Can H₆⁵⁺ as a piece of the simple cubic lattice hold together at any size?

Nuclei 1–6, each of charge 1, are fixed at (0,0,0), (0,0,1), (0,1,0), (0,1,1), (1,0,1) and (1,1,1), in units of a. An electron in ℝ³, at distances r₁, …, r₆ from them, has H = −½Δ − 1/r₁ − … − 1/r₆ in atomic units. Does its ground energy E(a), plus the nuclear repulsion, ever fall below hydrogen's −0.5? If the charges are multiplied by t, below which t* does some size fall under the scaled atom's −0.5t²?

Bounds are rounded outwards (lower ones down, upper ones up), with coefficients of −1/a² rounded up and sizes after "up to" rounded down. The gap comes from the printed bounds.

The point group C₂v makes the sites within {1,3,5,6} and {2,4} equivalent. The repulsion is u/a with u = 7/1 + 6/1.41 + 2/1.73, which with exact distances is between 12.3 and 12.4. So H₆⁵⁺ can be bound only where B = a(−0.5 − E) exceeds u.

Large a. For any vector field F, ‖∇ψ + Fψ‖² ≥ 0 shows that E is above the least value of W = potential + ½div F − ½F². Take F radial, of size Z(1 − r²/(0.5a)²), within 0.5a of each nucleus Z, and zero elsewhere. There the other charges Z′, at distances xa, attract by at most Φ/a + Gr/a², with Φ = Σ Z′/x and G = Σ Z′/(x(x − 0.5)). So W ≥ −Z²/2 − Φ/a − Gr/a² + (Z²r²/2 − 2Zr)/(0.5a)². Minimizing over r leaves −Z²/2 − Φ/a − (2 + 0.25G/Z)²/(0.5a²). Outside, W is harmonic, and it jumps up on leaving a sphere, so it is no lower. With exact distances and Φ and G rounded up, E is above the least of these:
site 1: Φ = 2/1 + 2/1.41 + 1/1.73 ≈ 4 and G = 2/(1×0.5) + 2/(1.41×0.914) + 1/(1.73×1.23) ≈ 6.02, giving −0.5 − 4/a − 24.6/a²;
site 2: Φ = 3/1 + 2/1.41 ≈ 4.42 and G = 3/(1×0.5) + 2/(1.41×0.914) ≈ 7.55, giving −0.5 − 4.42/a − 30.3/a².

Small a. E rises with a (Lieb–Simon) from the united atom's −18, so B ≤ u up to a = 12.3/17.5 ≥ 0.7. Birman–Schwinger floors carry that on. They keep 2 shells of Sturmians a site, and overstate the attraction by giving all later shells the next one's strength, 1/3:
E(0.7) ≥ −6.71 covers a ≤ 12.3/6.21, so up to 1.9.
E(1.9) ≥ −3.81 covers a ≤ 12.3/3.31, so up to 3.7.
E(3.7) ≥ −3.56 covers a ≤ 12.3/3.06, so up to 4.
From 4 on, the large-a formula gives B ≤ 12.0 ≤ 12.3. So no size of this H₆⁵⁺ is bound. With 1 shell the steps only get to 2.1. It takes 3 steps with 2 shells (20 ms) and 2 steps with 3 shells (20 ms).

Charges times t, at size a/t, have t² times the energy and t³ times the repulsion, so t* = sup B/u. (Below it the cluster beats one atom and bare nuclei, though it may still break up in other ways.) The floors below use 12 shells, or where starred Neumann bracketing with a sphere around each nucleus. Between rows E rises, and a²E lies above its chord, being a minimum of functions linear in a. That gives a ceiling on B throughout the stretch from the row before. The last column, from Gaussians, is uncertified.
a | E ≥ | B ≤ | B ≤, throughout | B ≈
0.5 | −8.161 | 3.84 | 4.09 | 3.83
1 | −5.163 | 4.67 | 4.67 | 4.66
1.5 | −3.809 | 4.97 | 4.97 | 4.96
2 | −3.034 | 5.07 | 5.07 | 5.06
2.5 | −2.532 | 5.08 | 5.09 | 5.07
3 | −2.181 | 5.05 | 5.09 | 5.03
4 | −1.726 | 4.91 | 5.05 | 4.88
5 | −1.454 | 4.77 | 4.91 | 4.71
6 | −1.284 | 4.71 | 4.78 | 4.58
8 | −1.105 | 4.84 | 4.87 | 4.47
10 | −1.023 | 5.23 | 5.23 | 4.43
12 | −0.9849 | 5.82 | 5.82 | 4.42
15 | −0.9190* | 6.29 | 6.29 | 4.42
20 | −0.7929* | 5.86 | 6.31 | 4.42
Beyond 20, the large-a formula gives B ≤ 5.94. At a = 2.5 a Sturmian trial function has E ≤ −2.526, so B reaches 5.06. The ceiling 6.31 comes from 15 ≤ a ≤ 20, where B is really about 4.42, so most of the slack there is in the floors. So 5.06/12.4 ≤ t* ≤ 6.31/12.3, or t* is in [0.408, 0.514], a gap of 26% of the lower end.